Seven quantum particles joined as a network of 10 bonds: bounds from springs

Seven distinguishable particles of mass 1 move in the two-dimensional continuum at zero total momentum. They are bonded along 13, 14, 15, 16, 23, 24, 34, 45, 47, 56, and H = Σpᵢ²/2mᵢ + Σ_bonds v(r), with ħ = 1. Bound the ground-state energy E for v = −1/r and v = r⁴.

Bounds are rounded outwards (lower ones down, upper ones up), and the constants in their formulas in the safe direction. Percentages come from the printed numbers.

If the kinetic energy is at least Σap², with each p conjugate to its bond, then E is at least the sum of the lowest levels e(a) of ap² + v. The naive split divides each particle's 1/2m equally among its bonds. Any springs kr²/2 on the bonds give a split that wastes nothing: if their ground state has ⟨r²⟩ = D on a bond, then a = kD²/2 and p = Σₗ⟨rₗ·r⟩pₗ/⟨r²⟩ (optimized Hall–Post). In the tables D, a and e are rounded down in turn, and sums count each bond of a row. For k = 1 the normal modes' z = ω² solve z⁶ − 20z⁵ + 156z⁴ − 600z³ + 1181z² − 1106z + 385 = 0, and are 0.897, 1.27, 3.08, 3.51, 5.10, 6.15, so Σω = ΣD ≈ 10.44.
bonds | naive a | D | a
13 | 1/8 + 1/6 = 7/24 | 1.01576 | 0.51588
14 | 1/8 + 1/10 = 9/40 | 0.90826 | 0.41246
15 | 1/8 + 1/6 = 7/24 | 0.96228 | 0.46299
16 | 1/8 + 1/4 = 3/8 | 1.07387 | 0.57659
23 | 1/4 + 1/6 = 5/12 | 1.09859 | 0.60344
24 | 1/4 + 1/10 = 7/20 | 1.05626 | 0.55784
34 | 1/6 + 1/10 = 4/15 | 0.94342 | 0.44502
45 | 1/10 + 1/6 = 4/15 | 0.99488 | 0.49489
47 | 1/10 + 1/2 = 3/5 | 1.28736 | 0.82864
56 | 1/6 + 1/4 = 5/12 | 1.09782 | 0.60260

For v = −1/r, scaling gives e(a) = −1/a. The best springs obey k ∝ 1/D^(3/2), solved by iteration (0.06 s) and rounded.
bond | naive e | e at k = 1 | tuned k | D | a | e
13 | −3.429 | −1.939 | 0.82 | 1.1148 | 0.5095 | −1.963
14 | −4.445 | −2.425 | 1 | 0.9744 | 0.4747 | −2.107
15 | −3.429 | −2.160 | 0.88 | 1.0631 | 0.4972 | −2.012
16 | −2.667 | −1.735 | 0.65 | 1.3027 | 0.5515 | −1.814
23 | −2.400 | −1.658 | 0.62 | 1.3428 | 0.5589 | −1.790
24 | −2.858 | −1.793 | 0.66 | 1.2851 | 0.5449 | −1.836
34 | −3.750 | −2.248 | 0.89 | 1.0509 | 0.4914 | −2.036
45 | −3.750 | −2.021 | 0.83 | 1.1030 | 0.5048 | −1.981
47 | −1.667 | −1.207 | 0.25 | 2.4522 | 0.7516 | −1.331
56 | −2.400 | −1.660 | 0.61 | 1.3512 | 0.5568 | −1.796
Summing over bonds gives E ≥ −30.795 (naive), −18.846 (k = 1) and −18.666 (tuned k). Parabolas α + 1.17 kr²/2 that touch v lie above it, so envelope theory gives Σα + Σω ≤ −14.009 + 8.640 × √1.17, and E ≤ −4.663. A Gaussian with variances sD has ⟨H⟩ ≤ 2.1600/s − 11.251/√s, so E ≤ −14.651 at s = 0.147. Write it as exp(−ρ²/4s). Any function of this hyperradius ρ sees at most −0.72000∇² − 36.477/ρ in 12 dimensions, the operator that reproduces those terms, so E ≤ −15.272.
Thus −18.666 ≤ E ≤ −15.272. Relative to the best upper bound, the three splits fall short by 102%, 23% and 22%, and the envelope misses by 69%. Tuning the springs closes 5% of the gap left at k = 1.

For v = r⁴, scaling gives e(a) ≥ 2.34482 a^(2/3). The best springs obey k ∝ D, solved by iteration (0.05 s) and rounded.
bond | naive e | e at k = 1 | tuned k | D | a | e
13 | 1.031 | 1.50825 | 0.85 | 1.11097 | 0.52455 | 1.52510
14 | 0.867 | 1.29926 | 0.77 | 1.00642 | 0.38995 | 1.25155
15 | 1.031 | 1.40332 | 0.81 | 1.05423 | 0.45011 | 1.37717
16 | 1.219 | 1.62437 | 0.89 | 1.14729 | 0.58574 | 1.64151
23 | 1.308 | 1.67442 | 0.9 | 1.17228 | 0.61840 | 1.70198
24 | 1.164 | 1.58897 | 0.87 | 1.13417 | 0.55955 | 1.59221
34 | 0.971 | 1.36677 | 0.8 | 1.03418 | 0.42781 | 1.33130
45 | 0.971 | 1.46706 | 0.84 | 1.08800 | 0.49717 | 1.47156
47 | 1.668 | 2.06864 | 1 | 1.29729 | 0.84148 | 2.08996
56 | 1.308 | 1.67287 | 0.9 | 1.16853 | 0.61445 | 1.69473
Summing over bonds gives E ≥ 11.538 (naive), 15.67393 (k = 1) and 15.67707 (tuned k). Parabolas α + 3 kr²/2 that touch v lie below it, so envelope theory gives Σα + Σω ≥ −4.211 + 9.726 × √3, and E ≥ 12.634. A Gaussian with variances sD has ⟨H⟩ ≤ 2.4316/s + 101.10 s², so E ≤ 15.921 at s = 0.229. Functions of its hyperradius see at most −0.81054∇² + 0.60179 ρ⁴ in 12 dimensions, so E ≤ 15.846.
Thus 15.67707 ≤ E ≤ 15.846. Relative to the best upper bound, the three splits fall short by 27%, 1.1% and 1.1%, and the envelope misses by 20%. Tuning the springs closes 2% of the gap left at k = 1.